18 + 4 unequal charges on the sphere S² with the inverse-cube repulsion 1/r³

22 classical particles lie on the unit sphere in ℝ³: 18 of kind A with charge q = 1 and 4 of kind B with charge q = 3. A pair at chord distance r has the energy qq′ times 1/r³. Enclose the lowest total energy E₀.

Bounds are rounded outwards (lower ones down, upper ones up). Unless stated otherwise, gaps come from the printed bounds.

With t = x·y = 1 − r²/2, two unit charges have f(t) = 1/(2 − 2t)^(3/2). The zonal polynomials of S² are P₁ = t, P₂ = (3t² − 1)/2, P₃ = (5t³ − 3t)/2, P₄ = (35t⁴ − 30t² + 3)/8, … By the addition theorem, Σ_ij z_i z_j P_k(t_ij) ≥ 0 for any weights z.

First take z = q. Then any h = Σ c_k P_k ≤ f with c₁, c₂, … ≥ 0 gives E₀ ≥ [900c₀ − 54h(1)]/2, as Σq = 30 and Σq² = 54. That is the Delsarte–Yudin problem for M = 50/3 ≈ 16.667 equal particles. If their low multipoles vanished, a particle's partners would have Σ t^j = M⟨t^j⟩ − 1, with the uniform average ⟨t^j⟩, that is −1, 4.5556, −1, 2.3333, −1, 1.381, … The best h of degree m touches f at the nodes t of their Gauss or Radau rule, with weights w, and proves 27 Σ w f. The table uses the unrounded t and w.
m | t (w) | f(t) | lower bound
1 | −0.064 (15.67) | 0.3222 | 136
2 | −1 (3.86), 8/33 (11.8) | 0.1250, 0.5362 | 183
3 | −0.615 (7.61), 0.457 (8.05) | 0.1723, 0.8829 | 227.4
4 | −1 (1.64), −0.368 (7.66), 0.543 (6.37) | 0.1250, 0.2209, 1.145 | 248.1
5 | −0.817 (3.79), −0.163 (6.52), 0.588 (5.36) | 0.1444, 0.2820, 1.339 | 258.1
6 | −1 (0.42), −0.763 (3.74), −0.136 (6.24), 0.592 (5.27) | 0.1250, 0.1511, 0.2922, 1.358 | 258.89

A single h touches f at the same t for all pairs, whatever their charges. Instead give pairs of the kinds a and b their own h_ab = c_ab + Σ G_k[a, b] P_k ≤ f. If the matrices G_k are positive semidefinite, each multipole term T_k = ½ Σ_ij q_i q_j G_k[a_i, a_j] P_k(t_ij) is nonnegative, and E is a constant plus Σ_pairs qq′(f − h_ab) + Σ T_k. A certificate of degree 4, checked in interval arithmetic, is
h_AA = 0.8922 + 1.789 P₁ + 1.69 P₂ + 1.202 P₃ + 0.533 P₄
h_AB = 0.8108 + 1.419 P₁ + 1.185 P₂ + 0.694 P₃ + 0.241 P₄
h_BB = 0.7139 + 1.126 P₁ + 0.831 P₂ + 0.404 P₃ + 0.109 P₄
The G_k pass an exact positivity test, with determinants 0.00085, 0.00017, 0.0040, 1.6×10⁻⁵. The constant is qq′c_ab for each pair, less ½q² Σ_k G_k[a, a] for each particle:
E₀ ≥ 153 × 0.8922 + 216 × 0.8108 + 54 × 0.7139 − 9 × 5.214 − 18 × 2.47 = 258.804.

Semidefinite programs give the best certificates. The middle columns are the dual optimum's nearest shell with at least 0.05 partners, as t (partners), and are uncertified.
degree | A around A | A around B | B around B | lower bound | seconds
1 | −0.012 (17) | −0.078 (18) | −0.149 (3) | 136 | 0.09
2 | 0.312 (12.19) | 0.222 (14.73) | 0.119 (1.79) | 185 | 0.1
4 | 0.639 (6.66) | 0.515 (7.42) | 0.352 (1.41) | 258.9 | 0.2
6 | 0.733 (4.06) | 0.576 (7.32) | 0.331 (0.25) | 283.17 | 0.3
8 | 0.731 (3.84) | 0.612 (6.51) | −0.156 (2.27) | 286.35 | 0.4
13 | 0.734 (3.76) | 0.611 (6.56) | −0.158 (2.15) | 286.53 | 0.8
22 | 0.734 (3.76) | 0.611 (6.55) | −0.163 (2.17) | 286.54 | 1.4

The best of 800 numerical descents (point group C2v) has its nearest pairs in these ranges (up to four in a row).
pairs | t (partners) | energy of all such pairs
A around A | 0.78 to 0.73 (3.33), 0.53 (0.44), 0.27 to 0.17 (4), −0.04 (0.22) | 126.454
A around B | 0.63 to 0.57 (7), 0.06 to −0.01 (4), −0.12 (1), −0.6 to −0.64 (3.5) | 148.220
B around B | −0.17 to −0.21 (2.5), −0.79 (0.5) | 13.414
So 286.54 ≤ E₀ ≤ 288.09. Relative to the upper bound, the gap is 10% with a single h of degree 6, and with matrices 53% at degree 1, 36% at 2, 10% at 4, 1.7% at 6, 0.60% at 8, 0.54% at 13 and 0.54% at 22.

From unrounded values, the last gap comes from f − h on AA pairs (41%), T₇ (12%), f − h on AB pairs (10%), T₆ (6%) and other terms, each no larger (31% in all). In the degree-22 certificate, the top eigenvectors of G₁, G₂, …, times the charges, weight a B 2.14, 1.86, 1.54, 1.16, 0.73, 0.18, −0.59, −2.18 times as much as an A, against the charge ratio 3.